Density-matrix conditions for a seven-site cluster with 15 bonds in the Hubbard model

The seven sites have one orbital each, and the 15 bonds are 1–2–…–7, 1–4, 1–6, 1–7, 2–7, 3–6, 3–7, 4–6, 4–7 and 5–7. The Hamiltonian is H = −t Σ hᵢⱼ + U Σ nᵢ↑nᵢ↓, where hᵢⱼ = Σσ (c†ᵢσ cⱼσ + h.c.) hops along a bond. Here t = −1 and U = 8, so energies are in units of |t|.

We bound E₀, the lowest energy of this finite lattice model with nine electrons and any spin, by minimizing ⟨H⟩ under conditions that every two-electron density matrix obeys. The dual solutions are verified in interval arithmetic.

Bounds are rounded outwards (lower ones down, upper ones up). Gaps, gains and their percentages come from the printed numbers.

The one-electron levels are −2.408, −1.493, −1, −0.434, 0, 0.858 and 4.477, so nine free electrons leave an open shell, with one in the orbital at 0. The best determinant found gives E₀ ≤ 9.541 and a Lanczos vector of spin 1/2 over 735 determinants gives E₀ ≤ 8.597, a correlation energy of 0.944.

Averaged over spin rotations and the four permutations of the sites that preserve H, the one- and two-electron density matrices have 287 distinct entries, which fix ⟨H⟩ and are tied by ⟨Σnᵢ⟩ = 9 and ⟨c†c(Σnᵢ − 9)⟩ = 0. Condition D asks for ⟨A†A⟩ ≥ 0 for every combination A of products cc, which gives blocks of 28 singlet and 21 triplet pairs. Alone, it lets all 36 electron pairs take the ground state of two electrons with the one-body terms divided by 8. That energy is at least −0.5029 for a singlet and −0.4877 for a triplet, so E₀ ≥ 36×(−0.5029) = −18.1044. This puts 7.46 electrons in one orbital.

Q does the same for c†c†, and G for c†c less a constant, with 49 charge and 49 spin operators. T1 and T2 ask for ⟨A†A + AA†⟩ ≥ 0 with A made of ccc or of c†cc, in which three-electron terms cancel; T2 has 343 spin-½ and 147 spin-3/2 operators. Symmetry splits the blocks further.

conditions | largest block | seconds | E₀ ≥ | gap/correlation energy
DQ | 17 | 0.1 | 6.982 | 171%
DG | 27 | 0.2 | 5.922 | 283%
DQG | 27 | 0.2 | 8.052 | 58%
DQG + T1 | 50 | 0.5 | 8.198 | 42%
DQG + T2 terms within a bond | 50 | 0.3 | 8.059 | 57%
DQG + T2 terms on any two sites | 71 | 0.3 | 8.081 | 55%
DQG + T1 + T2 | 155 | 2.1 | 8.398 | 21%
DQG at Sᶻ = ½, without the spin average | 53 | 0.9 | 8.214 | 41%

The optima found violate the missing conditions by these lowest eigenvalues, for A with a unit vector of coefficients over distinct products of spin orbitals.

optimum | Q (singlet, triplet) | G (charge, spin) | T1 (spin ½, 3/2) | T2 (spin ½, 3/2)
D | −3.0, −3.0 | −6.3, −26 | −3.2, −3.2 | −26, −26
DQ | imposed | −0.20, −0.31 | −0.11, −0.097 | −0.34, −0.35
DG | −0.32, −0.054 | imposed | −0.29, −0.030 | −0.35, −0.15
DQG | imposed | imposed | −0.039, −0.0085 | −0.062, −0.039
DQG + T1 | imposed | imposed | imposed | −0.033, −0.029

A most violated T2 operator at the DQG optimum has 2%, 59% and 39% of its weight on one, two and three sites. Of the 0.346 that T1 and T2 gain together, T1 alone brings 42% and T2 within bonds 2%. Taking one block out of DQG lowers its unrounded bound by 2.056 for Q's singlets, 0.511 for G's spin block, 0.085 for G's charge block, 0.035 for D's singlets and 0.018 for Q's triplets, and by under 0.001 for D's triplets. Some of the uncertified optimal moments compare with the symmetry-averaged trial state's as follows.

moment | DQ | DQG | all five | trial state
⟨n₁⟩ | 1.201 | 1.176 | 1.163 | 1.137
⟨n₂⟩ | 1.195 | 1.188 | 1.185 | 1.159
⟨n₄⟩ | 1.387 | 1.412 | 1.425 | 1.452
⟨n₅⟩ | 1.231 | 1.215 | 1.212 | 1.201
⟨n₇⟩ | 1.399 | 1.421 | 1.428 | 1.463
⟨n₁↑n₁↓⟩ | 0.207 | 0.191 | 0.184 | 0.165
⟨n₂↑n₂↓⟩ | 0.209 | 0.207 | 0.208 | 0.188
⟨n₄↑n₄↓⟩ | 0.390 | 0.426 | 0.443 | 0.473
⟨n₅↑n₅↓⟩ | 0.237 | 0.231 | 0.231 | 0.225
⟨n₇↑n₇↓⟩ | 0.404 | 0.434 | 0.449 | 0.488
⟨h₁₂⟩ | −0.761 | −0.622 | −0.595 | −0.575
⟨h₁₄⟩ | −0.309 | −0.365 | −0.369 | −0.354
⟨h₁₇⟩ | −0.744 | −0.650 | −0.632 | −0.643
⟨h₂₇⟩ | −0.830 | −0.706 | −0.731 | −0.733
⟨h₄₅⟩ | −0.927 | −0.763 | −0.759 | −0.784
⟨S₁·S₂⟩ | −0.264 | −0.182 | −0.201 | −0.246
⟨S₁·S₄⟩ | −0.058 | −0.055 | −0.051 | −0.049
⟨S₁·S₇⟩ | −0.239 | −0.134 | −0.123 | −0.109
⟨S₂·S₇⟩ | −0.203 | −0.092 | −0.084 | −0.062
natural occupation 4 | 1.734 | 1.557 | 1.540 | 1.534
natural occupation 5 | 1.182 | 1.090 | 1.059 | 1.000
natural occupation 6 | 0.266 | 0.524 | 0.547 | 0.512

As U varies, the first three rungs give these lower bounds.

U | best determinant | trial spin | E₀ ≤ | DQ | DG | DQG | last gap/correlation energy
−4 | −22.824 | 1/2 | −23.252 | −50.197 | −24.607 | −24.480 | 287%
1 | −7.844 | 1/2 | −7.909 | −8.053 | −7.951 | −7.929 | 31%
2 | −5.064 | 1/2 | −5.295 | −5.692 | −5.470 | −5.366 | 31%
4 | 0.098 | 1/2 | −0.409 | −1.312 | −1.182 | −0.632 | 44%
8 | 9.541 | 1/2 | 8.597 | 6.982 | 5.922 | 8.052 | 58%
16 | 27.085 | 1/2 | 25.476 | 23.170 | 17.968 | 24.529 | 59%